Bosons at fillings 2/3, 2 and 10 of the lowest Landau level, with dipolar repulsion

Spinless bosons on the infinite plane are confined to the lowest Landau level, with ν particles per flux quantum. Lengths are in magnetic lengths. Parallel dipoles stand side by side in a frozen Gaussian transverse state with oscillator length 0.15. The net contact term is tuned to zero, and the rest falls as 1/r³. The pair potential is v(r) = (4/√π) ∫₀^∞ s² exp(−s²r²) ds/(1 + 0.045s²)^(3/2). We bound ε, the least interaction energy per particle less the uniform mean field, in this projected model.

Bounds are rounded outwards: lower ones and their terms down, and upper ones (the trial states' energies) up. Gaps and percentages come from the printed numbers.

The guiding centres Rⱼ have a structure factor s = ⟨|Σⱼ exp(ik·Rⱼ)|²⟩/N ≥ 0, averaged over angles and without the mean density's peak. Write x = k² and [f] = ∫s f exp(−x/2) dx. A particle has on average aₘ = 2ν − 2(−1)ᵐ + [Lₘ] ≥ 0 partners of relative angular momentum m, with Laguerre's Lₘ(x). The statistics make aₘ = 0 for odd m. With U = v̂/(4π), ε = ε₀ + [U]/2, where ε₀ = −½∫U exp(−x/2) dx = −2.135, rounded down. Since s ≥ 0, any W ≤ U has [W] ≤ [U]. A certificate is a W whose moment the constraints bound from below. Interval arithmetic proves each inequality for all x > 0.

ν = 2/3.
W = 2.02L₀ + 0.06L₁ = 2.08 − 0.06x ≤ U

x | 0.5 | 1 | 2 | 4 | 6 | 10 | 15
U | 2.334 | 2.214 | 2.058 | 1.860 | 1.725 | 1.536 | 1.373
W | 2.050 | 2.020 | 1.960 | 1.840 | 1.720 | 1.480 | 1.180

So [W] = 3.92 − 4.16ν + 2.02a₀, and ε ≥ −2.135 + 0.573 = −1.562.

ν = 2.
W = −0.3L₁ + 0.05L₃ = −0.25 + 0.15x + 0.15x²/2 − 0.05x³/6 ≤ U

x | 0.5 | 1 | 2 | 4 | 7.4 | 10 | 15
U | 2.334 | 2.214 | 2.058 | 1.860 | 1.650 | 1.536 | 1.373
W | −0.157 | −0.033 | 0.283 | 1.017 | 1.590 | 0.417 | −9.250

So [W] = 0.5 + 0.5ν, and ε ≥ −2.135 + 0.750 = −1.385.

ν = 10. Use the same certificate.

So [W] = 0.5 + 0.5ν, and ε ≥ −2.135 + 2.750 = 0.615.

From above, a condensate with one vortex in each cell of area 2π has ε = νΣU(G²) exp(−G²/2), over nonzero reciprocal vectors. The triangular lattice's first shells, of six each, have G² = 4π/√3 times 1, 3 and 4, where U = 1.657, 1.217 and 1.095. The table sums all shells, unrounded. Laughlin's 1/p state has aₘ = 0 for m < p, so its energy is at most the largest that the constraints then allow.

State | ν = 2/3 | ν = 2 | ν = 10
triangular vortex lattice | 0.18 | 0.53 | 2.65
square vortex lattice | 0.21 | 0.62 | 3.07
domains of Laughlin's 1/2 and a vortex lattice | −0.15 (lattice at ν = 1) | 1.04 (lattice at ν = 9/4) | –

Optimized lower bounds follow, first from the pair constraints up to a given m, and last with one group of them left out.

Constraints | ν = 2/3 | ν = 2 | ν = 10 | Time
s ≥ 0 alone | −2.14 | −2.14 | −2.14 | –
m ≤ 1 | −1.56 | −2.14 | −2.14 | 0.03 s
m ≤ 3 | −1.56 | −1.36 | 0.71 | 0.02 s
m ≤ 5 | −1.56 | −1.29 | 0.81 | 0.02 s
m ≤ 7 | −1.56 | −1.29 | 0.81 | 0.03 s
m ≤ 11 | −1.56 | −1.28 | 0.83 | 0.04 s
m ≤ 15 | −1.56 | −1.27 | 0.83 | 0.05 s
m ≤ 19 | −1.56 | −1.27 | 0.83 | 0.06 s
m ≤ 19 without the statistics' zeros | −1.56 | −2.14 | −2.14 | –
m ≤ 19 without aₘ ≥ 0 | −1.70 | −1.35 | 0.77 | –

With gaps relative to |ε₀|:
At ν = 2/3, −1.56 ≤ ε ≤ −0.15 (66%).
At ν = 2, −1.27 ≤ ε ≤ 0.53 (84%).
At ν = 10, 0.83 ≤ ε ≤ 2.65 (85%).

The first amplitudes at the relaxations' optima are uncertified, and 0 means under 0.0005.

m | 0 | 2 | 4 | 6
pseudopotential Vₘ | 2.27 | 0.0533 | 0.0171 | 0.00904
ν = 2/3: aₘ with pair constraints | 0 | 4.84 | 1.55 | 0
ν = 2: aₘ with pair constraints | 3.03 | 13.55 | 0 | 12.36
in the best trial state | 4.64 | 12.26 | 0 | 17.14
ν = 10: aₘ with pair constraints | 21.58 | 62.65 | 0 | 80.25
in the best trial state | 23.19 | 61.31 | 0 | 85.71